Bound states of a tree with ten attractive vertices and three leads

The wires are EF, FG, GI of length 1; AB, BC, CD, DE, FH, GJ, HK, KL of length 2. Half-infinite leads start at E, I and L. A continuous ψ has the energy ∫ψ′² + Σαψ(vertex)², with α = −2 at C, E, I and J; α = −1 at B, D, F, H, K and L; α = 0 at A and G. Count the levels λ = −κ² below the continuum, and bound them.

Bounds on λ and κ are rounded outwards (lower ones down, upper ones up), and for the supersolution κ coth κℓ is rounded down and κ/sinh κℓ up. Percentages and factors come from the printed bounds, and are rounded up.

For given vertex values, named after the vertices, the least energy is approached with ψ linear on the wires and nearly constant on the leads:

A²/2 − C² − E²/2 + 3F²/2 + 5G²/2 − I² − 3J²/2 − L²/2 − AB − BC − CD − DE − 2EF − 2FG − FH − 2GI − GJ − HK − KL
= (1/2)(A − B)² − (1/2)(B + C)² − (1/2)(C + D)² + (1/2)(D − E)² − (E + F)² − (I + G)² − (3/2)(J + G/3)² + (11/3)(G − 3F/11)² + (49/22)(F − 11H/49)² − (11/98)(H + 49K/11)² + (49/22)(K − 11L/49)² − (30/49)L².

With seven negative squares, there are exactly seven negative levels.

Cutting every wire at its midpoint lowers all levels, and forcing ψ = 0 at a vertex's neighbours raises the lowest. Either way, each attractive vertex is left at the centre of a star, whose κ solves one equation.

vertex | cut star | pinned star
B, D, H, K | κ[2 tanh(κ)] = 1, κ ≤ 0.772 | unbound: Σ1/ℓ = 1 ≥ 1
C | κ[2 tanh(κ)] = 2, κ ≤ 1.2 | κ[2 coth(2κ)] = 2, κ ≥ 0.957
E | κ[1 + tanh(κ/2) + tanh(κ)] = 2, κ ≤ 0.926 | κ[1 + coth(κ) + coth(2κ)] = 2, κ ≥ 0.368
F | κ[2 tanh(κ/2) + tanh(κ)] = 1, κ ≤ 0.745 | unbound: Σ1/ℓ = 5/2 ≥ 1
I | κ[1 + tanh(κ/2)] = 2, κ ≤ 1.279 | κ[1 + coth(κ)] = 2, κ ≥ 0.796
J | κ[tanh(κ)] = 2, κ ≤ 2.066 | κ[coth(2κ)] = 2, κ ≥ 1.99
L | κ[1 + tanh(κ)] = 1, κ ≤ 0.64 | κ[1 + coth(2κ)] = 1, κ ≥ 0.398

So −4.27 ≤ λ₁ ≤ −3.96.

For given vertex values, the least energy plus κ²∫ψ² is a quadratic form. Its matrix Q has the diagonal α + κ×(leads) + Σκ coth κℓ and the off-diagonals −κ/sinh κℓ. At κ = 2.01, (κ coth κℓ, κ/sinh κℓ) is (2.083, 0.549) for ℓ = 1; (2.011, 0.073) for ℓ = 2. Rounded down and applied to (1, 1, 1, 1, 1, 1, 1, 1, 1, 20, 1, 1), Q gives

A: 2.011×1 − 0.073×1 = 1.938
B: 3.022×1 − 0.073×(1 + 1) = 2.876
C: 2.022×1 − 0.073×(1 + 1) = 1.876
D: 3.022×1 − 0.073×(1 + 1) = 2.876
E: 4.104×1 − 0.073×1 − 0.549×1 = 3.482
F: 5.177×1 − 0.549×(1 + 1) − 0.073×1 = 4.006
G: 6.177×1 − 0.549×(1 + 1) − 0.073×20 = 3.619
H: 3.022×1 − 0.073×(1 + 1) = 2.876
I: 2.093×1 − 0.549×1 = 1.544
J: 0.011×20 − 0.073×1 = 0.147
K: 3.022×1 − 0.073×(1 + 1) = 2.876
L: 3.021×1 − 0.073×1 = 2.948

Such a positive vector with no negative row (a supersolution) makes Q positive semidefinite, so λ₁ ≥ −4.0401. In general Q has one negative pivot for each level below −κ². Take the pivots from A to L.

At κ = 2 they are 2.00, 3.00, 2.00, 3.00, 4.07, 5.08, 6.09, 3.00, 2.02, 0.00044, 3.00, 3.00, and at 1.999 the negative one is J's −0.00056, so −4.0000 ≤ λ₁ ≤ −3.9960.
At κ = 1.033 they are 1.07, 1.07, 0.067, 0.079, 0.532, 1.40, 3.23, 1.07, 0.144, −0.989, 1.07, 1.03, and at 1.032 the negative ones are E's −0.30 and J's −0.98, so −1.0671 ≤ λ₂ ≤ −1.0650.
At κ = 0.949 they are 0.993, 0.900, −0.109, 1.76, 1.18, 1.93, 3.17, 0.936, −0.0043, 0.452, 0.833, 0.840, and at 0.948 the negative ones are C's −0.11, I's −0.0062 and J's −0.0087, so −0.9007 ≤ λ₃ ≤ −0.8987.
At κ = 0.723 they are 0.808, 0.455, −0.670, 0.810, 0.539, 0.581, 1.70, 0.201, −1.08, −1.21, 0.253, 0.017, and at 0.722 the negative ones are C's −0.67, I's −1.2, J's −1.2 and L's −0.0077, so −0.5228 ≤ λ₄ ≤ −0.5212.
At κ = 0.661 they are 0.762, 0.335, −0.905, 0.683, 0.354, −0.401, 5.20, 0.734, −0.398, −1.25, 0.345, 0.0060, and at 0.66 the negative ones are C's −0.91, F's −0.43, I's −0.40, J's −1.3 and L's −0.0023, so −0.4370 ≤ λ₅ ≤ −0.4356.
At κ = 0.397 they are 0.601, −0.137, 0.689, −0.093, 2.23, 1.28, 1.96, −0.017, 0.630, −1.62, −17.0, 0.0099, and at 0.396 the negative ones are B's −0.14, D's −0.10, H's −0.028, J's −2.4, K's −60 and L's −0.00016, so −0.15761 ≤ λ₆ ≤ −0.15681.
At κ = 0.317 they are 0.565, −0.257, −0.017, 13.0, −0.101, 11.2, 2.55, 0.110, −1.03, −1.49, −1.85, 0.00057, and at 0.316 the negative ones are B's −0.26, C's −0.022, E's −0.11, I's −1.0, J's −1.5, K's −1.9 and L's −0.0030, so −0.10049 ≤ λ₇ ≤ −0.09985.

Against those upper bounds, κ² of the deepest cut stars overstates the binding energies by at most 6.9%, 54%, 61%, 65%, 37%, a factor of 3.9 and a factor of 6.0, and the supersolution, with κ set just above the numerical ground state's, overstates the first by at most 1.2%.

With R the inverse of the zero-energy form's matrix, changing one α by −1/Rᵥᵥ makes that form singular, and a level passes through zero.

vertex | α | Rᵥᵥ | the count becomes
A | 0 | −19/30 | 6 for α ≥ 30/19 ≈ 1.58
B | −1 | −79/30 | 6 for α ≥ −49/79 ≈ −0.620
C | −2 | −19/30 | 6 for α ≥ −8/19 ≈ −0.421
D | −1 | 41/30 | 8 for α < −71/41 ≈ −1.73
E | −2 | −19/30 | 6 for α ≥ −8/19 ≈ −0.421
F | −1 | 11/30 | 8 for α < −41/11 ≈ −3.73
G | 0 | 3/10 | 8 for α < −10/3
H | −1 | −49/30 | 6 for α ≥ −19/49 ≈ −0.388
I | −2 | −7/10 | 6 for α ≥ −4/7 ≈ −0.571
J | −2 | −19/30 | 6 for α ≥ −8/19 ≈ −0.421
K | −1 | 11/30 | 8 for α < −41/11 ≈ −3.73
L | −1 | −49/30 | 6 for α ≥ −19/49 ≈ −0.388